# Selected configuration interaction with a rigorous bound on everything left out: two C–C σ bonds and one unpaired electron of the cyclopropyl radical with its C1–C2 bond stretched to 1.70 Å

The cyclopropyl radical (C₃H₅, SMILES C1C[CH]1, with its heavy atoms numbered from the left), with its C1–C2 bond stretched from 1.52 to 1.70 Å. Bond lengths in Å: C2–C3 1.46. We keep 5 electrons in 5 localized ROHF/cc-pVDZ orbitals of the doublet, and freeze the other 18. Filled in the mean field: 1 = σ(C2–C3), 2 = σ(C1–C2). Half filled: 3 = sp(C3). Empty: 4 = σ*(C1–C2), 5 = σ*(C2–C3). The exchange integrals (pq|pq) listed below are rounded up, to keep the repulsion positive.

H = Σ h_pq E_pq + ½ Σ (pq|rs) (E_pq E_rs − δ_qr E_ps), where E_pq = a†_p↑ a_q↑ + a†_p↓ a_q↓. It is defined by these rounded integrals, in millihartree, with h_pq = h_qp and (pq|rs) = (qp|rs) = (rs|pq). Any others are zero.
h11 = −2629, h22 = −2206, h33 = −1845, h44 = −1646, h55 = −1693, h12 = −257, h13 = 8, h14 = 96, h15 = 11, h23 = 56, h24 = 142, h25 = −50, h34 = 19, h35 = 48, h45 = 32
(11|11) = 687, (11|22) = 411, (11|33) = 444, (11|44) = 419, (11|55) = 622, (22|22) = 554, (22|33) = 311, (22|44) = 535, (22|55) = 415, (33|33) = 545, (33|44) = 305, (33|55) = 455, (44|44) = 560, (44|55) = 427, (55|55) = 620
(12|12) = 23, (13|13) = 32, (14|14) = 18, (15|15) = 144, (23|23) = 14, (24|24) = 144, (25|25) = 17, (34|34) = 5, (35|35) = 30, (45|45) = 19
(11|12) = 26, (11|13) = −9, (11|14) = −37, (11|15) = −4, (11|23) = −21, (11|24) = −79, (11|25) = 3, (11|34) = −9, (11|35) = −28, (11|45) = −18, (22|12) = 35, (22|13) = −19, (22|14) = −17, (22|15) = 45, (22|23) = 23, (22|25) = 36, (22|35) = −7, (22|45) = −21, (33|12) = 18, (33|13) = 35, (33|14) = −17, (33|15) = −94, (33|23) = −42, (33|25) = −3, (33|35) = 3, (33|45) = −3, (44|12) = 28, (44|13) = −20, (44|14) = −14, (44|15) = 63, (44|23) = 24, (44|25) = 31, (44|35) = −12, (44|45) = −19, (55|12) = 27, (55|13) = −12, (55|14) = −31, (55|15) = −10, (55|23) = −20, (55|24) = −80, (55|25) = 2, (55|34) = −10, (55|35) = −14, (55|45) = −19
(12|13) = −5, (12|14) = −16, (12|15) = −10, (12|23) = −5, (12|24) = 7, (12|25) = 11, (12|34) = 3, (12|35) = 7, (12|45) = −14, (13|14) = 1, (13|15) = −25, (13|23) = −4, (13|24) = 11, (13|25) = 2, (13|35) = −17, (13|45) = 2, (14|15) = 4, (14|23) = 4, (14|24) = 5, (14|25) = −11, (14|34) = −3, (14|35) = −1, (14|45) = 15, (15|23) = 23, (15|24) = −53, (15|25) = 9, (15|34) = −7, (15|35) = −17, (15|45) = −13, (23|25) = 3, (23|35) = −5, (23|45) = 1, (24|34) = 20, (24|35) = 15, (24|45) = 18, (25|34) = 2, (25|35) = −3, (25|45) = −13, (34|35) = 3

Proved bounds are rounded outwards, and the gaps between them come from the printed numbers. Means, estimates and other approximate numbers below are rounded one at a time, so a list of them can miss its exact total in the last digit, and one that shows as zero may just be small.

Let E be the lowest energy of 5 electrons with total spin 1/2. Diagonalizing H among a few configurations gives an upper bound, and second-order perturbation theory estimates what the others add. The aim is to turn that estimate into a lower bound, without using any matrix element between two of the others. Write n1 = E_11, T12 = E_12 + E_21 and so on.

## A cheap bound that depends only on the occupations

Let δn = n − (2, 2, 1, 0, 0), and let X_pq be δn_p for p = q and T_pq for p < q. Let W = ½ Σ (pq|rs) X_pq X_rs, summed over p ≤ q and r ≤ s. Then H − W is a one-electron operator, which is h plus the mean field's Hartree potential, less its Hartree energy and the self-interaction ½ Σ (pr|rq) E_pq:
H − W = −7575.5 − 441 δn1 − 341 δn2 − 103 δn3 + 194 δn4 + 421 δn5 − 152.5 T12 − 13.5 T13 − 0.5 T14 + 1.5 T15 + 21.5 T23 − 1.5 T24 + 4.5 T25 + 0.5 T34 − 2.5 T35 − 33.5 T45
Completing the square on each T in W leaves a screened repulsion between the δn alone. Rounded, with its diagonal lowered until an exact Cholesky factorization shows that W − W′ is a sum of squares, it is
W′ = 212.5 δn1² + 193 δn2² + 193 δn3² + 210.5 δn4² + 223 δn5² + 387 δn1 δn2 + 368 δn1 δn3 + 393 δn1 δn4 + 416 δn1 δn5 + 366 δn2 δn3 + 387 δn2 δn4 + 390 δn2 δn5 + 371 δn3 δn4 + 386 δn3 δn5 + 406 δn4 δn5
Squaring a_p ± a_q and its adjoint shows that ±T_pq is at most n_p + n_q, at most 4 − n_p − n_q, and so at most 2. Bound each T in H − W by the first of these if the mean field puts fewer than two electrons in p and q, by the second if it puts more, and otherwise by 2. Then H ≥ M, where
M = −7629.5 − 275 δn1 − 167 δn2 − 71 δn3 + 160 δn4 + 385 δn5 + W′

From here on, write the occupations in a row, and measure energies from that of the mean-field determinant 22100, which is −7212. M is −417.5 there, so it is a poor bound by itself. But it is positive for most occupations, and only five of the 51 ways to occupy the orbitals with this spin have M ≤ 0:
22100: −417.5, 22010: −154, 21200: −301.5, 21110: −74, 12200: −176

## Completing the square on the coupling

Let P project on some chosen occupations, with all their spin couplings, and Q on the rest. Take an energy L below the M of all the rest, and let D = Q (M − L) Q and C = Q H P. Then
H − L = (D + C)† D⁻¹ (D + C) + Q (H − M) Q + [P (H − L) P − C† D⁻¹ C].
The first two terms are nonnegative, so E ≥ L whenever the small matrix in brackets is. That matrix is second-order perturbation theory, with M in its denominators in place of the true energies. In each round below, the matrix in brackets was checked to be positive in exact arithmetic, and the upper bound, which is the lowest eigenvalue of PHP rounded up, was checked too. We stop if the two bounds differ by less than 1 millihartree plus 12% of the upper bound's size. Start with P as the occupations just listed.

## Round 1

P has six states. The upper bound is 0.0, and the highest L that works is −93.8. The lowest eigenvector x of the matrix in brackets has its main weights of about 1.00 on 22100.
For the main occupations outside P, the table shows the length v of the part of Hx that has them, the mean energy H̄ of that part, and how much it lowers the energy of x in perturbation theory and in the bound. The table has up to ten of them, those for which its last column is largest.

| occupations | v | H̄ | M | v²/(H̄ − L) | v²/(M − L) |
| --- | --- | --- | --- | --- | --- |
| 21020 | 19.9 | 1068 | 218.5 | 0.3 | 1.3 |
| 21011 | 20.0 | 1314 | 423 | 0.3 | 0.8 |
| 20120 | 143.7 | 1165 | 302.5 | 16.4 | 52.1 |
| 12101 | 20.5 | 815 | 262 | 0.5 | 1.2 |
| 11210 | 14.7 | 1116 | 166.5 | 0.2 | 0.8 |
| 11201 | 33.8 | 1454 | 393 | 0.7 | 2.3 |
| 11111 | 96.9 | 1729 | 615.5 | 5.2 | 13.2 |
| 02201 | 25.8 | 1425 | 530.5 | 0.4 | 1.1 |
| 02120 | 17.9 | 1842 | 572.5 | 0.2 | 0.5 |
| 02102 | 143.8 | 1857 | 980.5 | 10.6 | 19.2 |

Summed over everything outside P, with unrounded values, the energy of x is lowered by about 35.4 in perturbation theory and by 93.9 in the bound.
In the table, the difference is largest for 20120, 11111 and 02102, so move those into P.

## Round 2

P has 13 states. The upper bound is −32.1, and the highest L that works is −46.0. The lowest eigenvector x of the matrix in brackets has its main weights of about 0.97 on 22100 and 0.02 on 20120.

| occupations | v | H̄ | M | v²/(H̄ − L) | v²/(M − L) |
| --- | --- | --- | --- | --- | --- |
| 21020 | 25.2 | 1068 | 218.5 | 0.6 | 2.4 |
| 21011 | 17.6 | 1305 | 423 | 0.2 | 0.7 |
| 20111 | 18.3 | 1417 | 519 | 0.2 | 0.6 |
| 12110 | 12.0 | 747 | 47.5 | 0.2 | 1.5 |
| 12101 | 21.2 | 819 | 262 | 0.5 | 1.5 |
| 11210 | 14.7 | 1096 | 166.5 | 0.2 | 1.0 |
| 11201 | 35.7 | 1454 | 393 | 0.8 | 2.9 |
| 11120 | 24.9 | 1317 | 419 | 0.5 | 1.3 |
| 02201 | 28.3 | 1425 | 530.5 | 0.5 | 1.4 |
| 00122 | 35.2 | 3024 | 1740.5 | 0.4 | 0.7 |

Summed over everything outside P, with unrounded values, the energy of x is lowered by about 5.2 in perturbation theory and by 16.5 in the bound.
In the table, the difference is largest for 21020, 21011, 12110, 12101, 11210, 11201, 11120 and 02201, so move those into P.

## Round 3

P has 27 states. The upper bound is −35.2, and the highest L that works is −38.9. The lowest eigenvector x of the matrix in brackets has its main weights of about 0.97 on 22100 and 0.02 on 20120.

Summed over everything outside P, with unrounded values, the energy of x is lowered by about 1.7 in perturbation theory and by 4.6 in the bound.
The two bounds are now close, so stop here.

## Result

So −7250.9 ≤ E ≤ −7247.2 is proved for this Hamiltonian. The window is 3.7 millihartree wide, against the 35.2 by which the upper bound lies below the mean-field determinant. Diagonalizing in floating point gives E ≈ −7248.7, which isn't part of the proof.

# The same method for 7 electrons in 5 orbitals of nitrogen dioxide with its N–O3 bond stretched to 1.55 Å

Nitrogen dioxide (NO₂, SMILES O=N[O], with its heavy atoms numbered from the left), with its N–O3 bond stretched from 1.18 to 1.55 Å. It lies in the xy plane. Bond lengths in Å: O1–N 1.18. We keep 7 electrons in 5 localized ROHF/cc-pVDZ orbitals of the doublet, and freeze the other 16. Filled in the mean field: 1 = σ(N–O3), 2 = π(O1–N), 3 = πz(O1–N). Half filled: 4 = σ*(O1–N–O3). Empty: 5 = πz*(O1–N). The exchange integrals (pq|pq) listed below are rounded up, to keep the repulsion positive.

H = Σ h_pq E_pq + ½ Σ (pq|rs) (E_pq E_rs − δ_qr E_ps), where E_pq = a†_p↑ a_q↑ + a†_p↓ a_q↓. It is defined by these rounded integrals, in units of 5 millihartree, with h_pq = h_qp and (pq|rs) = (qp|rs) = (rs|pq). Any others are zero.
h11 = −759, h22 = −740, h33 = −738, h44 = −641, h55 = −679, h12 = −1, h14 = 32, h24 = −8, h35 = 13
(11|11) = 147, (11|22) = 80, (11|33) = 82, (11|44) = 106, (11|55) = 109, (22|22) = 128, (22|33) = 115, (22|44) = 97, (22|55) = 103, (33|33) = 124, (33|44) = 91, (33|55) = 110, (44|44) = 104, (44|55) = 100, (55|55) = 119
(12|12) = 6, (13|13) = 6, (14|14) = 18, (15|15) = 14, (23|23) = 6, (24|24) = 27, (25|25) = 4, (34|34) = 3, (35|35) = 34, (45|45) = 5
(11|12) = 3, (11|14) = −4, (11|24) = 26, (11|35) = −29, (22|12) = −2, (22|14) = −5, (22|24) = −18, (22|35) = 16, (33|12) = −2, (33|14) = −5, (33|24) = −13, (33|35) = 15, (44|12) = −3, (44|14) = −9, (44|24) = 9, (44|35) = −8, (55|12) = −1, (55|14) = −7, (55|24) = 4, (55|35) = −8
(12|14) = 9, (12|24) = −1, (12|35) = −1, (13|15) = −8, (13|34) = −1, (13|45) = 2, (14|24) = −4, (14|35) = 4, (15|25) = −1, (15|34) = 2, (15|45) = −4, (23|25) = 2, (23|34) = −1, (23|45) = −3, (24|35) = −24, (25|34) = −3, (25|45) = 1, (34|45) = −1

Let E be the lowest energy of 7 electrons with total spin 1/2.

## A cheap bound that depends only on the occupations

Let δn = n − (2, 2, 2, 1, 0), and let X_pq be δn_p for p = q and T_pq for p < q. Let W = ½ Σ (pq|rs) X_pq X_rs, summed over p ≤ q and r ≤ s. Then H − W is a one-electron operator, which is h plus the mean field's Hartree potential, less its Hartree energy and the self-interaction ½ Σ (pr|rq) E_pq:
H − W = −3182.5 − 130.5 δn1 − 82.5 δn2 − 91.5 δn3 − 27.5 δn4 − 23 δn5 − 4 T12 + 4.5 T14 − 9 T24 + 9 T35
Completing the square on each T in W leaves a screened repulsion between the δn alone. Rounded, with its diagonal lowered until an exact Cholesky factorization shows that W − W′ is a sum of squares, it is
W′ = 55 δn1² + 55 δn2² + 55.5 δn3² + 47.5 δn4² + 55.5 δn5² + 94 δn1 δn2 + 92 δn1 δn3 + 94 δn1 δn4 + 98 δn1 δn5 + 101 δn2 δn3 + 98 δn2 δn4 + 101 δn2 δn5 + 90 δn3 δn4 + 108 δn3 δn5 + 94 δn4 δn5
Squaring a_p ± a_q and its adjoint shows that ±T_pq is at most n_p + n_q, at most 4 − n_p − n_q, and so at most 2. Bound each T in H − W by the first of these if the mean field puts fewer than two electrons in p and q, by the second if it puts more, and otherwise by 2. Then H ≥ M, where
M = −3214 − 122 δn1 − 69.5 δn2 − 91.5 δn3 − 14 δn4 − 23 δn5 + W′

From here on, write the occupations in a row, and measure energies from that of the mean-field determinant 22210, which is −3104. M is −110 there, so it is a poor bound by itself. But it is positive for most occupations, and only eight of the 30 ways to occupy the orbitals with this spin have M ≤ 0:
22210: −110, 22201: −110, 22120: −19.5, 22111: −38.5, 22102: −39.5, 21220: −50, 21211: −54, 21202: −40

## Completing the square on the coupling

In each round below, the matrix in brackets was checked to be positive in exact arithmetic, and the upper bound, which is the lowest eigenvalue of PHP rounded up, was checked too. Start with P as the occupations just listed.

## Round 1

P has ten states. The upper bound is −0.07, and the highest L that works is −38.72. The lowest eigenvector x of the matrix in brackets has its main weights of about 0.95 on 22210, 0.03 on 22111 and 0.02 on 21220.

| occupations | v | H̄ | M | v²/(H̄ − L) | v²/(M − L) |
| --- | --- | --- | --- | --- | --- |
| 22012 | 38.24 | 177.0 | 39 | 6.78 | 18.81 |
| 21121 | 38.55 | 199.5 | 25.5 | 6.24 | 23.14 |
| 21022 | 9.57 | 285.0 | 107 | 0.28 | 0.63 |
| 20212 | 4.94 | 165.0 | 21 | 0.12 | 0.41 |
| 12220 | 1.07 | 109.0 | 6.5 | 0.01 | 0.03 |
| 12202 | 3.60 | 142.0 | 14.5 | 0.07 | 0.24 |
| 12121 | 5.07 | 186.5 | 76 | 0.11 | 0.22 |
| 11212 | 1.76 | 172.2 | 63.5 | 0.01 | 0.03 |
| 02212 | 11.66 | 285.0 | 138 | 0.42 | 0.77 |
| 01222 | 1.51 | 308.0 | 184 | 0.01 | 0.01 |

Summed over everything outside P, with unrounded values, the energy of x is lowered by about 14.06 in perturbation theory and by 44.30 in the bound.
In the table, the difference is largest for 22012 and 21121, so move those into P.

## Round 2

P has 13 states. The upper bound is −10.25, and the highest L that works is −36.92. The lowest eigenvector x of the matrix in brackets has its main weights of about 0.88 on 22201 and 0.12 on 21211.
So L is now limited by a state that is unlike the mean field. What lowers it most is its coupling to 20221, whose M is 47.92 above L, though that gives under half of the total lowering.

| occupations | v | H̄ | M | v²/(H̄ − L) | v²/(M − L) |
| --- | --- | --- | --- | --- | --- |
| 22021 | 3.69 | 155.0 | 59 | 0.07 | 0.14 |
| 21112 | 38.28 | 197.2 | 20.5 | 6.26 | 25.52 |
| 20221 | 36.20 | 171.0 | 11 | 6.30 | 27.35 |
| 20122 | 10.59 | 287.0 | 89.5 | 0.35 | 0.89 |
| 12211 | 7.92 | 139.8 | 1.5 | 0.35 | 1.63 |
| 12112 | 4.97 | 197.6 | 70 | 0.11 | 0.23 |
| 11221 | 4.97 | 164.2 | 54.5 | 0.12 | 0.27 |
| 11122 | 0.92 | 249.0 | 127 | 0.00 | 0.01 |
| 02221 | 12.44 | 266.0 | 130 | 0.51 | 0.93 |
| 02122 | 0.12 | 314.0 | 196.5 | 0.00 | 0.00 |

Summed over everything outside P, with unrounded values, the energy of x is lowered by about 14.08 in perturbation theory and by 56.97 in the bound.
In the table, the difference is largest for 21112 and 20221, so move those into P.

## Round 3

P has 16 states. The upper bound is −10.25, and the highest L that works is −13.96. The lowest eigenvector x of the matrix in brackets has its main weights of about 0.94 on 22210, 0.03 on 22012 and 0.03 on 21121.

| occupations | v | H̄ | M | v²/(H̄ − L) | v²/(M − L) |
| --- | --- | --- | --- | --- | --- |
| 21022 | 15.27 | 285.0 | 107 | 0.78 | 1.93 |
| 20212 | 4.30 | 165.0 | 21 | 0.10 | 0.53 |
| 12220 | 0.95 | 109.0 | 6.5 | 0.01 | 0.04 |
| 12202 | 3.82 | 142.0 | 14.5 | 0.09 | 0.51 |
| 12121 | 5.14 | 183.4 | 76 | 0.13 | 0.29 |
| 12022 | 0.20 | 256.0 | 151.5 | 0.00 | 0.00 |
| 11212 | 1.57 | 171.8 | 63.5 | 0.01 | 0.03 |
| 10222 | 0.15 | 252.0 | 121.5 | 0.00 | 0.00 |
| 02212 | 11.91 | 285.0 | 138 | 0.47 | 0.93 |
| 01222 | 1.11 | 308.0 | 184 | 0.00 | 0.01 |

Summed over everything outside P, with unrounded values, the energy of x is lowered by about 1.61 in perturbation theory and by 4.28 in the bound.
In the table, the difference is largest for 21022, 20212, 12202 and 02212, so move those into P.

## Round 4

P has 20 states. The upper bound is −11.36, and the highest L that works is −11.88. The lowest eigenvector x of the matrix in brackets has its main weights of about 0.94 on 22210, 0.03 on 22012 and 0.02 on 21121.

Summed over everything outside P, with unrounded values, the energy of x is lowered by about 0.22 in perturbation theory and by 0.54 in the bound.
The two bounds are now close, so stop here.

## Result

So −3115.88 ≤ E ≤ −3115.36 is proved for this Hamiltonian. The window is 0.52 wide (about 2.6 millihartree), against the 11.36 by which the upper bound lies below the mean-field determinant. Diagonalizing in floating point gives E ≈ −3115.57, which isn't part of the proof.

# The same method for 6 electrons in 6 orbitals of [H₃C···H···CN]⁺ with H1 1.20 Å from C2 and 1.46 Å from C6

The reacting complex [H₃C···H···CN]⁺, with H1 1.20 Å from C2 and 1.46 Å from C6, in a straight line. Its heavy atoms lie along y. Bond lengths in Å: C6–N 1.14. We keep 6 electrons in 6 localized RHF/cc-pVDZ orbitals, and freeze the other 16. Filled in the mean field: 1 = σ(C2–H1–C6), 2 = πx(C6–N), 3 = πz(C6–N). Empty: 4 = πx*(C6–N), 5 = πz*(C6–N), 6 = σ*(H1–C6). The exchange integrals (pq|pq) listed below are rounded up, to keep the repulsion positive.

H = Σ h_pq E_pq + ½ Σ (pq|rs) (E_pq E_rs − δ_qr E_ps), where E_pq = a†_p↑ a_q↑ + a†_p↓ a_q↓. It is defined by these rounded integrals, in units of 5 millihartree, with h_pq = h_qp and (pq|rs) = (qp|rs) = (rs|pq). Any others are zero.
h11 = −555, h22 = −575, h33 = −575, h44 = −501, h55 = −501, h66 = −489, h16 = 51, h24 = −15, h35 = −15
(11|11) = 115, (11|22) = 60, (11|33) = 60, (11|44) = 64, (11|55) = 64, (11|66) = 115, (22|22) = 109, (22|33) = 100, (22|44) = 108, (22|55) = 100, (22|66) = 79, (33|33) = 109, (33|44) = 100, (33|55) = 108, (33|66) = 79, (44|44) = 113, (44|55) = 104, (44|66) = 84, (55|55) = 113, (55|66) = 84, (66|66) = 132
(12|12) = 2, (13|13) = 2, (14|14) = 4, (15|15) = 4, (16|16) = 31, (23|23) = 5, (24|24) = 32, (25|25) = 4, (26|26) = 4, (34|34) = 4, (35|35) = 32, (36|36) = 4, (45|45) = 5, (46|46) = 6, (56|56) = 6
(11|16) = 11, (11|24) = 16, (11|35) = 16, (22|16) = −17, (22|24) = −6, (22|35) = −5, (33|16) = −17, (33|24) = −5, (33|35) = −6, (44|16) = −18, (44|24) = −7, (44|35) = −6, (55|16) = −18, (55|24) = −6, (55|35) = −7, (66|16) = −4, (66|24) = 22, (66|35) = 22
(12|14) = 2, (12|26) = −2, (12|46) = −3, (13|15) = 2, (13|36) = −2, (13|56) = −3, (14|26) = −3, (14|46) = −4, (15|36) = −3, (15|56) = −4, (16|24) = −7, (16|35) = −7, (23|45) = 4, (24|35) = 25, (25|34) = 3, (26|46) = 4, (36|56) = 4

Let E be the lowest energy of 6 electrons with total spin 0.

## A cheap bound that depends only on the occupations

Let δn = n − (2, 2, 2, 0, 0, 0), and let X_pq be δn_p for p = q and T_pq for p < q. Let W = ½ Σ (pq|rs) X_pq X_rs, summed over p ≤ q and r ≤ s. Then H − W is a one-electron operator, which is h plus the mean field's Hartree potential, less its Hartree energy and the self-interaction ½ Σ (pr|rq) E_pq:
H − W = −2334 − 164 δn1 − 115 δn2 − 115 δn3 − 39 δn4 − 39 δn5 − 34.5 δn6 + 7.5 T16 − 1.5 T24 − 1.5 T35
Completing the square on each T in W leaves a screened repulsion between the δn alone. Rounded, with its diagonal lowered until an exact Cholesky factorization shows that W − W′ is a sum of squares, it is
W′ = 48.5 δn1² + 47.5 δn2² + 47.5 δn3² + 48.5 δn4² + 48.5 δn5² + 57 δn6² + 72 δn1 δn2 + 72 δn1 δn3 + 78 δn1 δn4 + 78 δn1 δn5 + 102 δn1 δn6 + 88 δn2 δn3 + 94 δn2 δn4 + 87 δn2 δn5 + 84 δn2 δn6 + 87 δn3 δn4 + 94 δn3 δn5 + 84 δn3 δn6 + 89 δn4 δn5 + 90 δn4 δn6 + 90 δn5 δn6
Squaring a_p ± a_q and its adjoint shows that ±T_pq is at most n_p + n_q, at most 4 − n_p − n_q, and so at most 2. Bound each T in H − W by the first of these if the mean field puts fewer than two electrons in p and q, by the second if it puts more, and otherwise by 2. Then H ≥ M, where
M = −2355 − 164 δn1 − 115 δn2 − 115 δn3 − 39 δn4 − 39 δn5 − 34.5 δn6 + W′

From here on, write the occupations in a row, and measure energies from that of the mean-field determinant 222000, which is −2215. M is −140 there, so it is a poor bound by itself. But it is positive for most occupations, and only eight of the 141 ways to occupy the orbitals with this spin have M ≤ 0:
222000: −140, 221100: −55, 221010: −62, 221001: −39, 212100: −62, 212010: −55, 212001: −39, 122001: −7

## Completing the square on the coupling

In each round below, the matrix in brackets was checked to be positive in exact arithmetic, and the upper bound, which is the lowest eigenvalue of PHP rounded up, was checked too. Start with P as the occupations just listed.

## Round 1

P has eight states. The upper bound is −0.07, and the highest L that works is −61.05. The lowest eigenvector x of the matrix in brackets has its main weights of about 1.00 on 222000.

| occupations | v | H̄ | M | v²/(H̄ − L) | v²/(M − L) |
| --- | --- | --- | --- | --- | --- |
| 220200 | 4.00 | 142.0 | 48 | 0.08 | 0.15 |
| 220020 | 32.01 | 166.0 | 20 | 4.51 | 12.64 |
| 220002 | 3.94 | 275.0 | 103 | 0.05 | 0.09 |
| 211110 | 47.31 | 226.1 | 19 | 7.79 | 27.96 |
| 202200 | 32.01 | 166.0 | 20 | 4.51 | 12.64 |
| 202020 | 4.00 | 142.0 | 48 | 0.08 | 0.15 |
| 202002 | 3.94 | 275.0 | 103 | 0.05 | 0.09 |
| 121011 | 12.21 | 262.0 | 71 | 0.46 | 1.13 |
| 112101 | 12.21 | 262.0 | 71 | 0.46 | 1.13 |
| 022002 | 31.26 | 293.0 | 133 | 2.76 | 5.04 |

Summed over everything outside P, with unrounded values, the energy of x is lowered by about 20.83 in perturbation theory and by 61.17 in the bound.
In the table, the difference is largest for 220020, 211110 and 202200, so move those into P.

## Round 2

P has twelve states. The upper bound is −15.98, and the highest L that works is −25.68. The lowest eigenvector x of the matrix in brackets has its main weights of about 0.94 on 222000, 0.02 on 220020, 0.02 on 211110 and 0.02 on 202200.

| occupations | v | H̄ | M | v²/(H̄ − L) | v²/(M − L) |
| --- | --- | --- | --- | --- | --- |
| 220200 | 3.57 | 142.0 | 48 | 0.08 | 0.17 |
| 220002 | 3.07 | 275.0 | 103 | 0.03 | 0.07 |
| 202020 | 3.57 | 142.0 | 48 | 0.08 | 0.17 |
| 202002 | 3.07 | 275.0 | 103 | 0.03 | 0.07 |
| 200220 | 15.82 | 344.0 | 192 | 0.68 | 1.15 |
| 121011 | 9.75 | 240.5 | 71 | 0.36 | 0.98 |
| 112101 | 9.75 | 240.5 | 71 | 0.36 | 0.98 |
| 022200 | 3.65 | 394.0 | 186 | 0.03 | 0.06 |
| 022002 | 30.41 | 293.0 | 133 | 2.90 | 5.83 |
| 011112 | 4.71 | 510.9 | 292 | 0.04 | 0.07 |

Summed over everything outside P, with unrounded values, the energy of x is lowered by about 4.77 in perturbation theory and by 9.92 in the bound.
In the table, the difference is largest for 121011, 112101 and 022002, so move those into P.

## Round 3

P has 17 states. The upper bound is −19.53, and the highest L that works is −22.29. The lowest eigenvector x of the matrix in brackets has its main weights of about 0.92 on 222000, 0.02 on 220020, 0.03 on 211110 and 0.02 on 202200.

| occupations | v | H̄ | M | v²/(H̄ − L) | v²/(M − L) |
| --- | --- | --- | --- | --- | --- |
| 220200 | 3.54 | 142.0 | 48 | 0.08 | 0.18 |
| 220002 | 2.98 | 275.0 | 103 | 0.03 | 0.07 |
| 202020 | 3.54 | 142.0 | 48 | 0.08 | 0.18 |
| 202002 | 2.98 | 275.0 | 103 | 0.03 | 0.07 |
| 200220 | 16.47 | 344.0 | 192 | 0.74 | 1.27 |
| 110121 | 5.65 | 439.6 | 237 | 0.07 | 0.12 |
| 101211 | 5.65 | 439.6 | 237 | 0.07 | 0.12 |
| 020022 | 8.23 | 463.0 | 293 | 0.14 | 0.21 |
| 011112 | 10.33 | 518.4 | 292 | 0.20 | 0.34 |
| 002202 | 8.23 | 463.0 | 293 | 0.14 | 0.21 |

Summed over everything outside P, with unrounded values, the energy of x is lowered by about 1.66 in perturbation theory and by 2.97 in the bound.
In the table, the difference is largest for 200220 and 011112, so move those into P.

## Round 4

P has 20 states. The upper bound is −20.35, and the highest L that works is −21.57. The lowest eigenvector x of the matrix in brackets has its main weights of about 0.92 on 222000, 0.02 on 220020, 0.02 on 211110 and 0.02 on 202200.

Summed over everything outside P, with unrounded values, the energy of x is lowered by about 0.65 in perturbation theory and by 1.26 in the bound.
The two bounds are now close, so stop here.

## Result

So −2236.57 ≤ E ≤ −2235.35 is proved for this Hamiltonian. The window is 1.22 wide (about 6.1 millihartree), against the 20.35 by which the upper bound lies below the mean-field determinant. Diagonalizing in floating point gives E ≈ −2235.98, which isn't part of the proof.

# The same method for one C–H σ bond and two C–N π bonds of [H₃C···H···CN]⁺ with H1 2.37 Å from C2 and 1.07 Å from C6

The reacting complex [H₃C···H···CN]⁺, with H1 2.37 Å from C2 and 1.07 Å from C6, in a straight line. Its heavy atoms lie along y. Bond lengths in Å: C6–N 1.14. We keep 6 electrons in 6 localized RHF/cc-pVDZ orbitals, and freeze the other 16. Filled in the mean field: 1 = σ(H1–C6), 2 = πx(C6–N), 3 = πz(C6–N). Empty: 4 = πx*(C6–N), 5 = πz*(C6–N), 6 = σ*(H1–C6). The exchange integrals (pq|pq) listed below are rounded up, to keep the repulsion positive.

H = Σ h_pq E_pq + ½ Σ (pq|rs) (E_pq E_rs − δ_qr E_ps), where E_pq = a†_p↑ a_q↑ + a†_p↓ a_q↓. It is defined by these rounded integrals, in units of 5 millihartree, with h_pq = h_qp and (pq|rs) = (qp|rs) = (rs|pq). Any others are zero.
h11 = −629, h22 = −571, h33 = −571, h44 = −505, h55 = −505, h66 = −443, h16 = 65, h24 = −24, h35 = −24
(11|11) = 140, (11|22) = 75, (11|33) = 75, (11|44) = 82, (11|55) = 82, (11|66) = 134, (22|22) = 106, (22|33) = 98, (22|44) = 106, (22|55) = 99, (22|66) = 76, (33|33) = 106, (33|44) = 99, (33|55) = 106, (33|66) = 76, (44|44) = 112, (44|55) = 103, (44|66) = 82, (55|55) = 112, (55|66) = 82, (66|66) = 138
(12|12) = 4, (13|13) = 4, (14|14) = 7, (15|15) = 7, (16|16) = 32, (23|23) = 5, (24|24) = 31, (25|25) = 4, (26|26) = 3, (34|34) = 4, (35|35) = 31, (36|36) = 3, (45|45) = 5, (46|46) = 5, (56|56) = 5
(11|16) = −3, (11|24) = 23, (11|35) = 23, (22|16) = −17, (22|24) = −6, (22|35) = −6, (33|16) = −17, (33|24) = −6, (33|35) = −6, (44|16) = −19, (44|24) = −7, (44|35) = −6, (55|16) = −19, (55|24) = −6, (55|35) = −7, (66|16) = 1, (66|24) = 23, (66|35) = 23
(12|14) = 5, (12|26) = −3, (12|46) = −4, (13|15) = 5, (13|36) = −3, (13|56) = −4, (14|26) = −4, (14|46) = −5, (15|36) = −4, (15|56) = −5, (16|24) = −7, (16|35) = −7, (23|45) = 4, (24|35) = 25, (25|34) = 3, (26|46) = 3, (36|56) = 3

Let E be the lowest energy of 6 electrons with total spin 0.

## A cheap bound that depends only on the occupations

Let δn = n − (2, 2, 2, 0, 0, 0), and let X_pq be δn_p for p = q and T_pq for p < q. Let W = ½ Σ (pq|rs) X_pq X_rs, summed over p ≤ q and r ≤ s. Then H − W is a one-electron operator, which is h plus the mean field's Hartree potential, less its Hartree energy and the self-interaction ½ Σ (pr|rq) E_pq:
H − W = −2346 − 146 δn1 − 89.5 δn2 − 89.5 δn3 − 13 δn4 − 13 δn5 + 36 δn6 + 0.5 T24 + 0.5 T35
Completing the square on each T in W leaves a screened repulsion between the δn alone. Rounded, with its diagonal lowered until an exact Cholesky factorization shows that W − W′ is a sum of squares, it is
W′ = 60 δn1² + 46 δn2² + 46 δn3² + 47.5 δn4² + 47.5 δn5² + 58.5 δn6² + 82 δn1 δn2 + 82 δn1 δn3 + 89 δn1 δn4 + 89 δn1 δn5 + 114 δn1 δn6 + 85 δn2 δn3 + 92 δn2 δn4 + 85 δn2 δn5 + 85 δn2 δn6 + 85 δn3 δn4 + 92 δn3 δn5 + 85 δn3 δn6 + 88 δn4 δn5 + 92 δn4 δn6 + 92 δn5 δn6
Squaring a_p ± a_q and its adjoint shows that ±T_pq is at most n_p + n_q, at most 4 − n_p − n_q, and so at most 2. Bound each T in H − W by the first of these if the mean field puts fewer than two electrons in p and q, by the second if it puts more, and otherwise by 2. Then H ≥ M, where
M = −2348 − 146 δn1 − 89.5 δn2 − 89.5 δn3 − 13 δn4 − 13 δn5 + 36 δn6 + W′

From here on, write the occupations in a row, and measure energies from that of the mean-field determinant 222000, which is −2224. M is −124 there, so it is a poor bound by itself. But it is positive for most occupations, and only five of the 141 ways to occupy the orbitals with this spin have M ≤ 0:
222000: −124, 221100: −39, 221010: −46, 212100: −46, 212010: −39

## Completing the square on the coupling

In each round below, the matrix in brackets was checked to be positive in exact arithmetic, and the upper bound, which is the lowest eigenvalue of PHP rounded up, was checked too. Start with P as the occupations just listed.

## Round 1

P has five states. The upper bound is −0.02, and the highest L that works is −52.87. The lowest eigenvector x of the matrix in brackets has its main weights of about 1.00 on 222000.

| occupations | v | H̄ | M | v²/(H̄ − L) | v²/(M − L) |
| --- | --- | --- | --- | --- | --- |
| 220200 | 4.00 | 140.0 | 63 | 0.08 | 0.14 |
| 220020 | 31.01 | 166.0 | 35 | 4.39 | 10.94 |
| 211110 | 47.29 | 223.1 | 35 | 8.10 | 25.45 |
| 202200 | 31.01 | 166.0 | 35 | 4.39 | 10.94 |
| 202020 | 4.00 | 140.0 | 63 | 0.08 | 0.14 |
| 121011 | 12.16 | 293.0 | 140.5 | 0.43 | 0.76 |
| 112101 | 12.16 | 293.0 | 140.5 | 0.43 | 0.76 |
| 022200 | 7.01 | 386.0 | 216 | 0.11 | 0.18 |
| 022020 | 7.01 | 386.0 | 216 | 0.11 | 0.18 |
| 022002 | 32.00 | 382.0 | 258 | 2.35 | 3.29 |

Summed over everything outside P, with unrounded values, the energy of x is lowered by about 20.53 in perturbation theory and by 52.87 in the bound.
In the table, the difference is largest for 220020, 211110 and 202200, so move those into P.

## Round 2

P has nine states. The upper bound is −15.47, and the highest L that works is −22.21. The lowest eigenvector x of the matrix in brackets has its main weights of about 0.94 on 222000, 0.02 on 220020, 0.03 on 211110 and 0.02 on 202200.

| occupations | v | H̄ | M | v²/(H̄ − L) | v²/(M − L) |
| --- | --- | --- | --- | --- | --- |
| 220200 | 3.66 | 140.0 | 63 | 0.08 | 0.16 |
| 202020 | 3.66 | 140.0 | 63 | 0.08 | 0.16 |
| 200220 | 15.66 | 340.0 | 206 | 0.68 | 1.07 |
| 121011 | 10.45 | 266.7 | 140.5 | 0.38 | 0.67 |
| 112101 | 10.45 | 266.7 | 140.5 | 0.38 | 0.67 |
| 022200 | 6.18 | 386.0 | 216 | 0.09 | 0.16 |
| 022020 | 6.18 | 386.0 | 216 | 0.09 | 0.16 |
| 022002 | 30.99 | 382.0 | 258 | 2.38 | 3.43 |
| 020022 | 4.33 | 546.0 | 417 | 0.03 | 0.04 |
| 011112 | 5.07 | 592.4 | 417 | 0.04 | 0.06 |

Summed over everything outside P, with unrounded values, the energy of x is lowered by about 4.35 in perturbation theory and by 6.77 in the bound.
In the table, the difference is largest for 200220, 121011, 112101 and 022002, so move those into P.

## Round 3

P has 15 states. The upper bound is −19.31, and the highest L that works is −20.58. The lowest eigenvector x of the matrix in brackets has its main weights of about 0.93 on 222000, 0.02 on 220020, 0.02 on 211110 and 0.02 on 202200.

Summed over everything outside P, with unrounded values, the energy of x is lowered by about 0.81 in perturbation theory and by 1.30 in the bound.
The two bounds are now close, so stop here.

## Result

So −2244.58 ≤ E ≤ −2243.31 is proved for this Hamiltonian. The window is 1.27 wide (about 6.4 millihartree), against the 19.31 by which the upper bound lies below the mean-field determinant. Diagonalizing in floating point gives E ≈ −2244.09, which isn't part of the proof.